Magnetization steps of spins 1/2 on a 13-site fragment of the face-centred cubic lattice

All 13 sites have spin s = 1/2. H = Σ J Sᵢ·Sⱼ over 21 bonds:
J = 1 on 1–3, 1–4, 2–5, 2–6, 3–7, 4–6, 4–7, 4–8, 5–9, 6–8, 6–9, 7–8, 7–12, 8–9, 8–12, 8–13, 9–13, 10–11, 10–12, 11–13, 12–13
Bound the lowest energy E(S) of each total spin. With M the total Sᶻ, which M are provably the ground state's in H − hM?

Bounds on E(S) are rounded outwards (lower ones down, upper ones up), and the largest ε is rounded up. Gaps, steps and percentages come from the printed numbers.

The polarized state has E(13/2) = 21×0.25 = 5.25. A magnon Σ uᵢS⁻ᵢ lowers this by ε if εuᵢ = Σⱼ J sⱼ(uᵢ − uⱼ). Here Σⱼ J sⱼ is 1 on {1,2,3,5,10,11}, 2 on {4,6,7,9,12,13} and 3 on {8}, which leads to ε(ε² − (9/2)ε + 13/4)(ε² − (9/2)ε + 17/4)(ε⁴ − 6ε³ + 12ε² − 9ε + 29/16)² = 0. The largest ε is the top root of ε² − (9/2)ε + 13/4, just under 3.5963. Magnons are bosons whose hard cores and SᶻSᶻ repulsion (J > 0) only raise the energy, so E(13/2 − k) ≥ 5.25 − 3.5963k, and ε is the saturation field.

For S = 7/2, split H − 2M into solvable pieces, whose minima add up to a lower bound. S(A) sums the spins on the sites A, and a ⊗ b → c gives the sizes of two spins and of their sum. M′ is a piece's own M:
  (2/3) S₁·S₃ − (2/3)M′ is least at 1/2 ⊗ 1/2 → 0: (2/3)×(−3/4) − (2/3)×0 = −1/2; likewise S₂·S₅ and S₁₀·S₁₁
  (2/3) S₁·S₄ − (2/3)M′ is least at 1/2 ⊗ 1/2 → 0: (2/3)×(−3/4) − (2/3)×0 = −1/2; likewise S₂·S₆, S₃·S₇, S₅·S₉, S₁₀·S₁₂ and S₁₁·S₁₃
  (1/6) S₄·S(6,7) is least at 1/2 ⊗ 1 → 1/2: (1/6)×(−1) = −1/6; likewise S₆·S(4,9), S₇·S(4,12), S₉·S(6,13), S₁₂·S(7,13) and S₁₃·S(9,12)
  (1/3) S(4,6,8)² − (1/6)M′ is least at spin 1/2: (1/3)×(3/4) − (1/6)×(1/2) = 1/6; likewise S(7,8,12)² and S(8,9,13)²
  (1/6) S(4,7,8)² − (1/2)M′ is least at spin 1/2: (1/6)×(3/4) − (1/2)×(1/2) = −1/8; likewise S(6,8,9)² and S(8,12,13)²
  (1/3) S(1,7)·S(3,4) − (2/3)M′ is least at 1 ⊗ 1 → 1: (1/3)×(−1) − (2/3)×1 = −1; likewise S(2,9)·S(5,6) and S(10,13)·S(11,12)
Bonds in several pieces get their full J: 2/3 + 1/3 = 1 on 1–3, 1–4, 4–8; 2/3 + 2×1/6 = 1 on 4–6; 2×1/3 + 2×1/6 = 1 on 4–7 (and bonds equivalent by symmetry). The pieces' fields total 3×2/3 = 2 on 1, 2, 3, 5, 10, 11; 2×2/3 + 1/2 + 1/6 = 2 on 4, 6, 7, 9, 12, 13; 3×1/2 + 3×1/6 = 2 on 8. Subtract the squares' s(s+1) terms, 27/8. The sum is −3×1/2 − 6×1/2 − 6×1/6 + 3×1/6 − 3×1/8 − 3×1 − 27/8 = −47/4, so at M = S, E(S) ≥ −47/4 + 2S.

A moment bound minimizes ⟨H⟩ requiring only ⟨O†O⟩ ≥ 0 for spin polynomials O of a given degree (at degree 3, scalars and vectors on connected sites), and that S² acts as S(S+1) in the moments used. From degree 2 it also uses two facts about a sector's lowest state: ⟨[H, Sᵢ·Sⱼ×Sₖ]⟩ = 0, and ⟨[O, [H, O]]⟩ ≥ 0 for O = Σ c Sᵢ·Sⱼ. At S = 7/2 the sizes are 16 (<0.1 s), 396 (0.6 s) and 1189 (2 s) moments. Certified bounds on E(S), with the pieces retuned for each S:
S | multiplets | magnons ≥ | pieces ≥ | degree 1 ≥ | degree 2 ≥ | degree 3 ≥ | trial ≤
11/2 | 12 | 1.653 | 1.022 | −4.777 | 1.653 | 1.653 | 1.654
9/2 | 65 | −1.943 | −2.250 | −7.012 | −0.835 | −0.736 | −0.710
7/2 | 208 | −5.539 | −4.750 | −8.795 | −3.015 | −2.899 | −2.822
5/2 | 429 | −9.136 | −6.210 | −10.149 | −4.685 | −4.530 | −4.420
3/2 | 572 | −12.732 | −7.250 | −11.090 | −5.901 | −5.727 | −5.640
1/2 | 429 | −16.328 | −8.250 | −11.626 | −6.612 | −6.529 | −6.515

Relative to the spectrum's width, about 5.25 + 6.515 = 11.765, the worst gaps to the trial energies are 83% for magnons (at S = 1/2), 16% for pieces (at S = 7/2), 55% for degree 1 (at S = 11/2), 2.3% for degree 2 (at S = 5/2) and 0.93% for degree 3 (at S = 5/2).

M = S is lowest wherever its trial energy − hS is below the lower bound − hS′ of every other spin S′. That proves these steps below saturation:
  M = 1/2 between h = 0 and −5.727 + 6.515 = 0.788
  M = 3/2 between h = −5.64 + 6.529 = 0.889 and −4.53 + 5.64 = 1.11
  M = 5/2 between h = −4.42 + 5.727 = 1.307 and −2.899 + 4.42 = 1.521
  M = 7/2 between h = −2.822 + 4.53 = 1.708 and −0.736 + 2.822 = 2.086
  M = 9/2 between h = −0.71 + 2.899 = 2.189 and 1.653 + 0.71 = 2.363
  M = 11/2 between h = 1.654 + 0.736 = 2.39 and 5.25 − 1.654 = 3.596
The widest of these, at 11/13 of the full M, spans 34% of the saturation field.